Sums of squares for a spin-½ chain with XIZ, ZIX and XXX terms

Each site n ∈ ℤ has a spin ½, with Pauli matrices Xₙ, Yₙ, Zₙ, and

H = Σₙ [−XₙZₙ₊₂ − ZₙXₙ₊₂ + 2 XₙXₙ₊₁Xₙ₊₂].

Bound the ground-state energy per site, e, by writing H as a constant plus squares.

Bounds are rounded outwards (lower ones down, upper ones up). Gaps come from the printed numbers.

Term by term, e ≥ −4. Anticommuting terms do better, with a term shared among its translates where that helps: (−0.5X₁Z₃ − 0.5X₃Z₅)² = 0.5 and (−0.5Z₁X₃ + 2X₁X₂X₃ − 0.5Z₃X₅)² = 4.5, so e ≥ −√0.5 − √4.5 ≥ −2.829.

A square A†A has a nonnegative mean, and a Pauli string's lies in [−1, 1]. Write ≃ for equality once summed over translates.
A = 5 − 2Z₁X₃ − 2Z₃X₅ + 4X₁X₂X₃ has A†A = 49 − 20Z₁X₃ − 20Z₃X₅ + 40X₁X₂X₃ ≃ 49 − 40Z₁X₃ + 40X₁X₂X₃.
B = 5 − 2X₁Z₃ − 2X₃Z₅ + 4X₃X₄X₅ has B†B = 49 − 20X₁Z₃ − 20X₃Z₅ + 40X₃X₄X₅ ≃ 49 − 40X₁Z₃ + 40X₁X₂X₃.
The summand of H is then ≃ 0.025 A†A + 0.025 B†B − 2.45, so e ≥ −2.45.

Matrix-product states of bond dimension χ give e ≤ −2.3255 (χ = 2), −2.33170 (χ = 4) and −2.33171 (χ = 8 to 32). From its unrounded means, the best has ⟨A†A⟩ = 2.37 and ⟨B†B⟩ = 2.37. With their weights these contribute 0.059 + 0.059 = 0.118, which up to rounding is its excess over −2.45. The best product state found has −2.30853, which puts the correlation energy at about 0.02318. Gaps to −2.33171 below are fractions of that.

A semidefinite program finds the best squares built from all strings, of limited length, in a window of sites, with leftover terms of H bounded by their size:

most factors | most sites spanned | window | strings | e ≥ | gap | time
1 | 1 | 4 | 13 | −4 | 72× | 0.01 s
1 | 1 | 12 | 37 | −4 | 72× | 0.03 s
2 | 2 | 4 | 40 | −2.468 | 588% | 0.03 s
2 | 2 | 10 | 112 | −2.441 | 471% | 0.4 s
2 | 3 | 6 | 100 | −2.3363 | 20% | 0.3 s
3 | 3 | 4 | 112 | −2.450 | 510% | 0.2 s
3 | 3 | 6 | 208 | −2.33266 | 4.1% | 3 s
2 | 3 | 10 | 184 | −2.3343 | 11% | 3 s

So −2.33266 ≤ e ≤ −2.33171. The lower bound comes from the row (3, 3, 6), by a separate certificate that is not printed. The row (2, 3, 6) falls from −2.3363 to −2.360 when the squares may not use Xₙ anywhere, −2.3403 without XₙXₙ₊₂, −2.3401 without XₙYₙ₊₂, −2.3401 without YₙXₙ₊₂, −2.3391 without XₙXₙ₊₁, −2.3377 without XₙYₙ₊₁, −2.3377 without YₙXₙ₊₁ and −2.3371 without XₙZₙ₊₁. Other strings, which it uses no more than these, were not tested.

uncertified mean | best row's optimum | trial state
XₙZₙ₊₂ | 0.326 | 0.323
ZₙXₙ₊₂ | 0.326 | 0.323
XₙXₙ₊₁Xₙ₊₂ | −0.840 | −0.843